A particle in a polyiamond of 29 triangles

·· ·· ·· ·· ▲A ·· ·· ··
·· ▲B ▼C ▲D ▼E ▲F ▼G ▲H
▲I ▼J ▲K ▼L ▲M ▼N ▲O ··
▼P ▲Q ▼R ▲S ▼T ▲U ▼V ··
▲W ▼X ▲Y ▼Z ▲a ▼b ▲c ··

These equilateral triangles of side 1 are joined along their common edges. Bound the lowest eigenvalue λ₁ of the continuum −∇² with hard walls. Then enclose the next levels.

Bounds are rounded outwards (lower ones down, upper ones up), and the tabulated levels μ are rounded down. Gaps and ratios come from the printed bounds.

The area is 29√3/4, so Faber–Krahn gives λ₁ ≥ 1.446. Along the three lattice directions, chord lengths ℓ are at most (5, 4, 4) in D, K, L and R; (4, 4, 4) in M, S, T and Z; (5, 4, 3) in E, Q and X. Each chord costs at least π²/ℓ², |∇ψ|² is 2/3 of the three squared derivatives' sum, and no triangle, listed or not, has a smaller Σ1/ℓ² than the first, so λ₁ ≥ (2π²/3)(1/25 + 1/16 + 1/16) ≥ 1.085.

Crouzeix–Raviart functions are linear on each triangle and match only at edge midpoints. Their lowest level μ obeys μu = 16u − 4s, where s sums u over the other edges of an edge's two triangles. By Collatz–Wielandt, the largest s/u for any positive u on the 35 inner edges bounds μ from below:

edge | u | s | s/u ≤
AE | 30 | 57 + 49 = 106 | 3.534
BC | 23 | 37 + 45 = 82 | 3.566
BJ | 37 | 23 + 37 + 73 = 133 | 3.595
CD | 45 | 23 + 57 + 82 = 162 | 3.600
DE | 57 | 30 + 45 + 82 + 49 = 206 | 3.615
DL | 82 | 45 + 57 + 96 + 99 = 297 | 3.622
EF | 49 | 30 + 57 + 32 + 58 = 177 | 3.613
FG | 32 | 49 + 58 + 9 = 116 | 3.625
FN | 58 | 49 + 32 + 83 + 46 = 210 | 3.621
GH | 9 | 32 | 3.556
IJ | 37 | 37 + 22 + 73 = 132 | 3.568
IP | 22 | 37 + 40 = 77 | 3.500
JK | 73 | 37 + 37 + 96 + 93 = 263 | 3.603
KL | 96 | 82 + 73 + 93 + 99 = 347 | 3.615
KR | 93 | 73 + 96 + 75 + 93 = 337 | 3.624
LM | 99 | 82 + 96 + 83 + 98 = 359 | 3.627
MN | 83 | 58 + 99 + 98 + 46 = 301 | 3.627
MT | 98 | 99 + 83 + 95 + 78 = 355 | 3.623
NO | 46 | 58 + 83 + 25 = 166 | 3.609
OV | 25 | 46 + 42 = 88 | 3.520
PQ | 40 | 22 + 75 + 46 = 143 | 3.575
QR | 75 | 93 + 40 + 46 + 93 = 272 | 3.627
QX | 46 | 40 + 75 + 21 + 30 = 166 | 3.609
RS | 93 | 93 + 75 + 95 + 74 = 337 | 3.624
ST | 95 | 98 + 93 + 74 + 78 = 343 | 3.611
SZ | 74 | 93 + 95 + 40 + 40 = 268 | 3.622
TU | 78 | 98 + 95 + 42 + 48 = 283 | 3.629
UV | 42 | 25 + 78 + 48 = 151 | 3.596
Ub | 48 | 78 + 42 + 31 + 22 = 173 | 3.605
WX | 21 | 46 + 30 = 76 | 3.620
XY | 30 | 46 + 21 + 40 = 107 | 3.567
YZ | 40 | 74 + 30 + 40 = 144 | 3.600
Za | 40 | 74 + 40 + 31 = 145 | 3.625
ab | 31 | 48 + 40 + 22 = 110 | 3.549
bc | 22 | 48 + 31 = 79 | 3.591

So μ ≥ 16 − 4×283/78 = 58/39, from TU. Liu's bound 1/λ₁ ≤ 1/μ + (0.1893h)² allows for what such functions miss on triangles of side h. With h = 1 it gives λ₁ ≥ 1.411. From above, take a continuous piecewise linear ψ with these values on the lattice with h = 1/2, where dots lie on the wall:

                     ·
                   ·   ·
         ·   ·   ·   3   ·   ·   ·
       ·   5   7   8   6   3   1   ·
     ·   7  12  14  13   8   ·   ·   ·
   ·   7  14  18  18  14   7   ·
 ·   5  12  18  20  18  12   5   ·
   ·   7  14  18  18  14   7   ·
     ·   8  12  14  12   8   ·
   ·   2   6   7   7   6   2   ·
 ·   ·   ·   ·   ·   ·   ·   ·   ·

With Σψ² = 5267 and Σψψ′ = 14143 over neighbouring pairs, λ₁ ≤ 32(15801 − 14143)/(15801 + 14143) ≤ 1.772. On finer meshes, the same two methods give:

h | edges | μ | lower | upper | gap/upper | time
1/2 | 157 | 1.6316 | 1.608 | 1.763 | 8.8% | 10 ms
1/4 | 662 | 1.6639 | 1.657 | 1.708 | 3.0% | 20 ms
1/8 | 2716 | 1.675 | 1.673 | 1.691 | 1.1% | 50 ms
1/16 | 11000 | 1.6794 | 1.6790 | 1.6848 | 0.34% | 1.0 s (also bounding λ₂ to λ₉)

The finest mesh also proves λ₂ ≥ ρ = 4.06. For a normalized trial state u of energy Λ < ρ and a field σ with div σ = −Λu, let η² = ∫|σ − ∇u|². Lehmann–Goerisch gives 1/λ₁ ≤ 1/Λ + ρη²/(Λ²(ρ − Λ)).

degree | triangles | η² | lower | upper Λ | gap/upper | time
2 | 116 | 0.0093 | 1.672 | 1.6887 | 0.99% | 20 ms
4 | 116 | 0.00199 | 1.6797 | 1.6831 | 0.20% | 30 ms
2 | 216, graded | 0.00154 | 1.6806 | 1.6833 | 0.16% | 20 ms
4 | 316, graded | 1.0×10⁻⁵ | 1.681829 | 1.681847 | 0.0011% | 60 ms

With λ₆ ≥ 8.66 and five trial states of degree 4, the matrix form of the same bound gives:

level | Liu, h = 1/16 | lower | upper | upper over λ₁'s
2 | 4.065 | 4.07730 | 4.07744 | 2.42
3 | 4.368 | 4.37538 | 4.37544 | 2.60
4 | 7.031 | 7.05748 | 7.05822 | 4.20
5 | 7.853 | 7.87245 | 7.87293 | 4.68